Is there a gap in a qubit chain with the moves 001 ↔ 010 ↔ 100 and 011 ↔ 101?

Each site of an infinite chain has the states |0⟩, |1⟩, and H = Σhᵢ, where hᵢ acts on 3 consecutive sites as P₁ + P₂, with orthogonal projectors on
P₁: 2|001⟩ − 3|010⟩ + |100⟩
P₂: 3|011⟩ − |101⟩
Bound Δ, the infimum of the positive spectrum over all finite defects and domain walls between zero-energy states.

Lower bounds on the levels εₘ are rounded down.

The moves conserve the count N(1). Up to period 3, the repeating patterns on which no term acts are 0 and 1.

On 4 sites, h₁+h₂ splits the strings on which it acts into connected classes:
0001 0010 0100 1000: [[4,−6,2,0], [−6,13,−9,2], [2,−9,10,−3], [0,2,−3,1]]/14, eigenvalues 0 (×2), 5/14, 23/14
0011 0101 0110 1001 1010 1100: [[83,−51,0,10,0,0], [−51,52,0,−15,0,0], [0,0,63,0,−21,0], [10,−15,0,25,−30,10], [0,0,−21,−30,52,−15], [0,0,0,10,−15,5]]/70, eigenvalues 0 (×2), 0.224, 0.751, 1.25, 1.78
0111 1011 1101: [[9,−3,0], [−3,10,−3], [0,−3,1]]/10, eigenvalues 0, 7/10, 13/10

On 5 sites, h₁+h₂+h₃ has these classes:
00001 00010 00100 01000 10000: [[4,−6,2,0,0], [−6,13,−9,2,0], [2,−9,14,−9,2], [0,2,−9,10,−3], [0,0,2,−3,1]]/14, characteristic polynomial x²(7x − 6)(98x² − 210x + 31), eigenvalues 0 (×2), (15 − √163)/14, 6/7, (15 + √163)/14
the 10 strings connected to 00011: eigenvalues 0, 0.0000262, 0.102, 0.330, 0.493, …
the 10 strings connected to 00111: eigenvalues 0, 0.0000228, 0.207, 0.597, 0.612, …
01111 10111 11011 11101: [[9,−3,0,0], [−3,10,−3,0], [0,−3,10,−3], [0,0,−3,1]]/10, characteristic polynomial x(x − 1)(50x² − 100x + 41), eigenvalues 0, (10 − 3√2)/10, 1, (10 + 3√2)/10

Lower bounds. Let εₘ be the least nonzero level of m consecutive terms with open ends. Terms more than 2 apart commute, so their products are ≥ 0, and ‖h‖ ≤ 1. Squaring the block and adding its translates, as Knabe did, then gives Δ ≥ (mεₘ − 2²)/(m − 2), which no length below makes positive. A semidefinite program also looks for a γ for which H² − γH splits into positive m-term pieces and positive distant products, so Δ ≥ γ.
m | largest matrix | εₘ ≥ | in the class of | unknowns in the program | γ | seconds
3 | 10 | 0.00002 | 00111 | 16 | fails (≈ −1.0) | 0.02
4 | 20 | 0.00001 | 000111 | 102 | fails (≈ −0.17) | 0.03
5 | 35 | 0.00001 | 0001111 | 440 | fails (≈ −0.042) | 0.1
6 | 70 | 0.00001 | 00011111 | – | not run | 0.02
7 | 126 | 0.00001 | 000111111 | – | not run | 0.04
8 | 252 | 0.00001 | 0001111111 | – | not run | 0.1

Upper bounds. H maps a finite defect in such patterns only to other shapes and positions of it, and any positive level among these is at least Δ (z is the Bloch phase per step, tried at ±1). A search of hundreds of defects for low levels gave these examples:
- …111 0 111… only hops, in steps of 1. On it 10H = 10 − 3z − 3z⁻¹. At z = 1 this is 2/5.
- …000 1 000… only hops, in steps of 1. On it 14H = 14 − 9z − 9z⁻¹ + 2z² + 2z⁻². Its rank is 0 at z = 1 but 1 at z = −1. So a band rises continuously from zero, as about 0.071 times the squared change in wave number.

Hence Δ = 0, and no block of any length could give a positive bound.